Building Bazley's bound for ¹Σ⁺, ³Σ⁺ and ³Π in BeLiHe⁷⁺ (line, R = 1.5 bohr)

Two electrons move in the continuum around fixed nuclei: Be, Li and He lie on a line in that order, with spacing R, where R = 1.5. In atomic units Ĥ = h₁ + h₂ + 1/r₁₂, with h = −∇²/2 − 4/r_Be − 3/r_Li − 2/r_He. Energies omit the nuclear repulsion, 6/1.5 + 12/1.5 + 8/3 ≈ 14.667. The point group is C∞v, of whose rotations about the z axis only multiples of 45° are used to sort the states. In each of the sectors ¹Σ⁺ (totally symmetric), ³Σ⁺ and ³Π (transforming like x), the levels are E₀ ≤ E₁ ≤ …, with each multiplet counted once. Which configurations carry the lower bound on E₀?

Bounds are rounded outwards (lower ones down, upper ones up). Gaps and percentages come from the printed numbers.

The states of h below −2.53 are counted by the eigenvalues above 1 of its Birman–Schwinger kernel. Expanding that in 1518 Sturmians, with a bound on the rest, shows that eigenvalue number 18 is at most 0.992, so there are only 17: 7×σ + 4×π + δ. Gaussian orbitals |i⟩ approximate those, and 5×σ + 2×π more, marked °, allow for correlation. Bounds on their residuals prove h ≥ Σ eᵢ|i⟩⟨i| − 2.53(1 − P), where P projects on all 26. These are the main ones used below, with their radius about the centre of charge, their mean inverse distance from each kind of centre (which shows where they sit) and their e:

orbital | √⟨r²⟩ | ⟨1/r_Be⟩ | ⟨1/r_Li⟩ | ⟨1/r_He⟩ | e
1σ | 1.21 | 3.96 | 0.69 | 0.34 | −10.730
2σ | 0.661 | 0.74 | 3.00 | 0.66 | −8.492
3σ | 1.70 | 0.48 | 0.85 | 1.83 | −5.432
1π | 1.33 | 0.90 | 0.86 | 0.44 | −4.738
4σ | 1.3 | 1.08 | 1.18 | 0.69 | −4.566
5σ | 2.0 | 1.02 | 0.54 | 0.37 | −3.959
2π | 1.6 | 0.77 | 0.79 | 0.55 | −3.815
6σ | 1.9 | 0.61 | 0.79 | 0.78 | −3.436
3π | 2.2 | 0.50 | 0.62 | 0.61 | −2.832
4π | 2.4 | 0.53 | 0.49 | 0.40 | −2.583
8σ° | 1.4 | 1.23 | 2.20 | 0.57 | −2.309
9σ° | 1.8 | 1.89 | 0.66 | 0.37 | −1.824
5π° | 1.6 | 1.16 | 1.08 | 0.43 | −1.747
11σ° | 1.5 | 2.42 | 1.62 | 0.47 | −1.024
6π° | 1.8 | 1.17 | 1.01 | 0.41 | −0.886

Without repulsion a configuration has its bare energy, the sum of its e. A state with an electron outside P is only known to lie above −10.730 − 2.53 = −13.260, a ceiling on every bound from these orbitals. Bazley's projection restores part of the repulsion: by Cauchy–Schwarz, 1/r₁₂ is at least the operator that is (Q r₁₂ Q)⁻¹ on a set Q of configurations and 0 elsewhere, so that replacement lowers every level. A bound is set either by an eigenvalue of the matrix inside Q or by something left outside. Q starts from the lowest configuration. Each later step adds the lowest one outside if that holds the bound down, and otherwise the one that gains most at that step. The first few give a certificate: with their bare energies D on a diagonal and a rounded matrix M ≥ Q r₁₂ Q, completing squares in D + M⁻¹ − x leaves as many negative ones as there are eigenvalues below x. That is done with the exact M⁻¹ and shown rounded, without terms under 0.0005, and rounding M and x can leave it a little below the table's row for the same configurations. The conclusions use each table's last row, and not these short certificates.

¹Σ⁺ has 12·13/2 (σ⊗σ) + 6·7/2 (π⊗π) + 1·2/2 (δ⊗δ) = 100 configurations. From above, 256 correlated Gaussians give −19.1735, which leaves 2.2865 to recover from bare (1σ)².

added to Q | its bare energy | bound set by | E₀ ≥ | recovered
(1σ)² | −10.730 − 10.730 = −21.460 | Q's matrix | −19.677 | 78.0%
1σ 5σ | −10.730 − 3.959 = −14.689 | Q's matrix | −19.650 | 79.2%
1σ 9σ° | −10.730 − 1.824 = −12.554 | Q's matrix | −19.622 | 80.4%
1σ 11σ° | −10.730 − 1.024 = −11.754 | Q's matrix | −19.597 | 81.5%
1σ 6σ | −10.730 − 3.436 = −14.166 | Q's matrix | −19.576 | 82.4%
1σ 8σ° | −10.730 − 2.309 = −13.039 | Q's matrix | −19.559 | 83.1%
1σ 4σ | −10.730 − 4.566 = −15.296 | Q's matrix | −19.541 | 83.9%
all 100 |  | Q's matrix | −19.416 | 89.4%

For the first three, with x = −19.627:

rows of M | rows of M⁻¹, to four decimals | diagonal of D + M⁻¹ − x
0.562  −0.116  −0.070 | 1.8447  0.2055  0.1838 | 0.0117
−0.116  1.425  −0.429 | 0.2055  0.8107  0.3064 | 5.7487
−0.070  −0.429  1.182 | 0.1838  0.3064  0.9681 | 8.0411

The quadratic form is about 8.041(v₃ + 0.023v₁ + 0.038v₂)² + 5.737(v₂ + 0.035v₁)² + 0.0006v₁². Outside Q nothing is below 1σ 2σ at −19.222, so E₀ ≥ −19.627, against the table's −19.622.

³Σ⁺ has 12·11/2 (σ⊗σ) + 6·5/2 (π⊗π) = 81 configurations. From above, 256 correlated Gaussians give −18.4939, which leaves 0.7281 to recover from bare 1σ 2σ.

added to Q | its bare energy | bound set by | E₀ ≥ | recovered
1σ 2σ | −10.730 − 8.492 = −19.222 | Q's matrix | −18.582 | 87.9%
1σ 3σ | −10.730 − 5.432 = −16.162 | Q's matrix | −18.575 | 88.9%
1σ 4σ | −10.730 − 4.566 = −15.296 | Q's matrix | −18.570 | 89.5%
2σ 5σ | −8.492 − 3.959 = −12.451 | Q's matrix | −18.566 | 90.1%
2σ 9σ° | −8.492 − 1.824 = −10.316 | Q's matrix | −18.562 | 90.6%
2σ 4σ | −8.492 − 4.566 = −13.058 | Q's matrix | −18.558 | 91.2%
1σ 6σ | −10.730 − 3.436 = −14.166 | Q's matrix | −18.555 | 91.6%
all 81 |  | Q's matrix | −18.543 | 93.3%

For the first three, with x = −18.571:

rows of M | rows of M⁻¹, to four decimals | diagonal of D + M⁻¹ − x
1.562  −0.230  −0.093 | 0.6547  0.0718  0.0662 | 0.0037
−0.230  2.608  −0.555 | 0.0718  0.4236  0.1588 | 2.8326
−0.093  −0.555  1.522 | 0.0662  0.1588  0.7190 | 3.9940

The quadratic form is about 3.994(v₃ + 0.017v₁ + 0.040v₂)² + 2.826(v₂ + 0.024v₁)² + 0.0009v₁². Outside Q nothing is below 1σ 5σ at −14.689, so E₀ ≥ −18.571, against the table's −18.570.

³Π has 12·6 (σ⊗π) + 6·1 (π⊗δ) = 78 configurations. From above, 256 correlated Gaussians give −14.6693, which leaves 0.7987 to recover from bare 1σ 1π.

added to Q | its bare energy | bound set by | E₀ ≥ | recovered
1σ 1π | −10.730 − 4.738 = −15.468 | Q's matrix | −14.768 | 87.6%
1σ 2π | −10.730 − 3.815 = −14.545 | Q's matrix | −14.757 | 89.0%
1σ 4π | −10.730 − 2.583 = −13.313 | Q's matrix | −14.749 | 90.0%
1σ 6π° | −10.730 − 0.886 = −11.616 | Q's matrix | −14.742 | 90.9%
1π 5σ | −4.738 − 3.959 = −8.697 | Q's matrix | −14.738 | 91.4%
1σ 3π | −10.730 − 2.832 = −13.562 | Q's matrix | −14.735 | 91.8%
1σ 5π° | −10.730 − 1.747 = −12.477 | Q's matrix | −14.731 | 92.3%
all 78 |  | Q's matrix | −14.715 | 94.3%

For the first three, with x = −14.75:

rows of M | rows of M⁻¹, to four decimals | diagonal of D + M⁻¹ − x
1.429  −0.384  −0.213 | 0.7566  0.1671  0.0797 | 0.0386
−0.384  1.836  −0.205 | 0.1671  0.5867  0.0636 | 0.7917
−0.213  −0.205  2.451 | 0.0797  0.0636  0.4202 | 1.8572

The quadratic form is about 1.857(v₃ + 0.043v₁ + 0.034v₂)² + 0.790(v₂ + 0.208v₁)² + 0.0009v₁². Outside Q nothing is below 1σ 3π at −13.562, so E₀ ≥ −14.75, against the table's −14.749.

Taking out of the full Q every configuration with an orbital of one symmetry lowers the bounds by:

orbitals | ¹Σ⁺ | ³Σ⁺ | ³Π
σ | 2.044 (to bare (1σ)²) | 0.679 (to bare 1σ 2σ) | 0.753 (to bare 1σ 1π)
π | 0.037 | 0.001 | 0.753 (to bare 1σ 1π)
δ | under 0.001 | unused | 0.002

The full bounds took 9.8 s. In the vector that attains each (uncertified), the slack comes from the projected repulsion and from replacing h by e. Those two parts reach from the unrounded bound up to that vector's own true energy, and so need not add up to the gap to the Gaussians' upper bound. That gap is also given relative to the ionization energy (the ion's ground energy, from a separate trial function, less this level's upper bound: −10.698 + 19.173 = 8.475 for ¹Σ⁺, −10.698 + 18.493 = 7.795 for ³Σ⁺, −10.698 + 14.669 = 3.971 for ³Π).

sector | leading weights | true − projected repulsion | ⟨h₁ + h₂⟩ − bare | gap
¹Σ⁺ | (1σ)² 0.942, 1σ 2σ 0.050, 1σ 5σ 0.0019 | 2.0832 − 1.8742 = 0.2090 | 0.0643 | 0.2425 (2.9%)
³Σ⁺ | 1σ 2σ 0.998, 1σ 3σ 0.00088, 1σ 4σ 0.00028 | 0.6764 − 0.6725 = 0.0039 | 0.0452 | 0.0491 (0.63%)
³Π | 1σ 1π 0.944, 1σ 2π 0.051, 1σ 4π 0.0024 | 0.7073 − 0.6934 = 0.0139 | 0.0352 | 0.0457 (1.2%)